Bounds from concavity in the Hubbard model on the triangular necklace at n = 4/9

Spin-½ electrons move on an infinite one-dimensional lattice with sites A, B and C in each cell. Each cell's bonds, with the far end's cell offset in brackets, are of three types:
  α (in triangles): A–B, A–C, with t = 1
  β (in triangles): B–C, with t = 1
  γ (backbone): A–A(1), with t = 0.25
Coordination numbers are 4 for A, and 2 for B and C.

  H = −Σ_bonds t T_ij + Σ_sites U d_i,

with T_ij = Σ_σ (c†_iσ c_jσ + h.c.), n_i = n_i↑ + n_i↓ and d_i = n_i↑ n_i↓. Here U = 3. There are n = 4/9 electrons per site, or 4/3 per cell, and e is the ground-state energy per site. What do energy bounds at other values of U prove about w = ⟨∂H/∂U⟩ per site, in any ground state at U = 3?

Bounds on e and w are rounded outwards (lower ones down, upper ones up). Gaps come from the printed numbers.

Here w = (1/3)⟨d_i on A⟩ + (2/3)⟨d_i on B and C⟩, averaged over equivalent terms. The ground state at U = 3 is a trial state at any other U, so e(U) ≤ e(3) + (U − 3)w. A lower bound at a larger U therefore limits w from below, and one at a smaller U from above.

Lower bounds come from Anderson's argument. In a symmetry-averaged state equivalent terms have equal means, so one cell of H − μ Σ n_i has the same mean as any cluster operator h with the same total coefficient for each type of term. That mean is at least the lowest level of h over all particle numbers. The equivalent sites are B ~ C. The coefficients are optimized on the sites A0 B0 C0 A1, and then on A0 B0 C0 A1 B1 C1 A2 B2, there with T_ij and S_i·S_j allowed on further pairs (S_i the spin at i), in 21 s a point. Sites are named by position, so B1 is site B of cell 1. Upper bounds are from matrix-product states of bond dimension up to 56. The gap between the two is given relative to the energy that the upper bound gains over uncorrelated sites, filled at random so as to minimize just the on-site terms. These have energy 0.

At U = 3, with sites numbered from 1 as listed, the coefficients on four sites, at μ = −1.53, round to
  h = −2(T_12 + T_13)/2 − T_23 − 0.25 T_14 + 3.17 d_1 − 0.17 d_4 + 6(d_2 + d_3)/2 + 1.31 n_1 + 0.22 n_4 + 3.06(n_2 + n_3)/2.
With 0, 1, 2, … electrons the lowest levels are about 0.00, −0.576, −0.578, −0.39, −0.11, 3.08, 7.15, 12.65, 18.18. The proved minimum gives e ≥ [−0.5784 − 1.53 × 4/3]/3 = −0.8728. A separate certificate, not shown, has less rounded coefficients, and its own minimum over all particle numbers gives −0.8727.

At U = 6, the coefficients on four sites, at μ = −1.16, round to
  h = −2(T_12 + T_13)/2 − T_23 − 0.25 T_14 + 6.15 d_1 − 0.15 d_4 + 12(d_2 + d_3)/2 + 0.96 n_1 + 0.2 n_4 + 2.32(n_2 + n_3)/2.
The levels are about 0.00, −0.930, −0.932, −0.77, −0.48, 2.60, 8.67, 16.80, 24.96. The proved minimum gives e ≥ [−0.9316 − 1.16 × 4/3]/3 ≥ −0.8261.

The table's other lower bounds, including all those on 8 sites, come from separate certificates that are not shown. Unless stated otherwise, what follows uses the better lower bound in each row.
U | lower bound, 4 sites | lower bound, 8 sites | upper bound | gap
0 | −0.9717 | −0.9283 | – | –
0.75 | −0.9382 | −0.8965 | – | –
1.5 | −0.9118 | −0.8718 | −0.8663 | 0.63%
2.25 | −0.8904 | −0.8517 | – | –
3 | −0.8727 | −0.8352 | −0.8302 | 0.60%
4.5 | −0.8458 | −0.8095 | – | –
6 | −0.8261 | −0.7907 | −0.7861 | 0.59%
9 | −0.7997 | −0.7657 | – | –
12 | −0.7830 | −0.7500 | – | –

The chords from U = 3 are:
  to 0: w ≤ (−0.8302 + 0.9283)/3 ≤ 0.033
  to 0.75: w ≤ (−0.8302 + 0.8965)/2.25 ≤ 0.030
  to 1.5: w ≤ (−0.8302 + 0.8718)/1.5 ≤ 0.028
  to 2.25: w ≤ (−0.8302 + 0.8517)/0.75 ≤ 0.029
  to 4.5: w ≥ (−0.8095 + 0.8302)/1.5 ≥ 0.013
  to 6: w ≥ (−0.7907 + 0.8302)/3 ≥ 0.013
  to 9: w ≥ (−0.7657 + 0.8302)/6 ≥ 0.010
  to 12: w ≥ (−0.7500 + 0.8302)/9 ≥ 0.008
So 0.013 ≤ w ≤ 0.028, from U = 4.5 and 1.5. The trial state has 0.020 (uncertified). With four sites the range is 0.005 to 0.048. The short chord to 2.25 is not the best, and over so small a step the gap 0.005 amounts to 0.0067 in w.

At U = 1.5 the best chords go to 3 and 0.75: w ≥ (−0.8352 + 0.8663)/1.5 ≥ 0.020 and w ≤ (−0.8663 + 0.8965)/0.75 ≤ 0.041, against 0.029 in the trial state.
At U = 6 the best chords go to 9 and 4.5: w ≥ (−0.7657 + 0.7861)/3 ≥ 0.006 and w ≤ (−0.7861 + 0.8095)/1.5 ≤ 0.016, against 0.011 in the trial state.
Thus w falls by at least 0.004 from U = 1.5 to 6. Concavity also fills in the table: e(3.75) is at least the average of −0.8352 and −0.8095, so at least −0.8224, and at most −0.8302 + 0.75 × (0.028) ≤ −0.8092.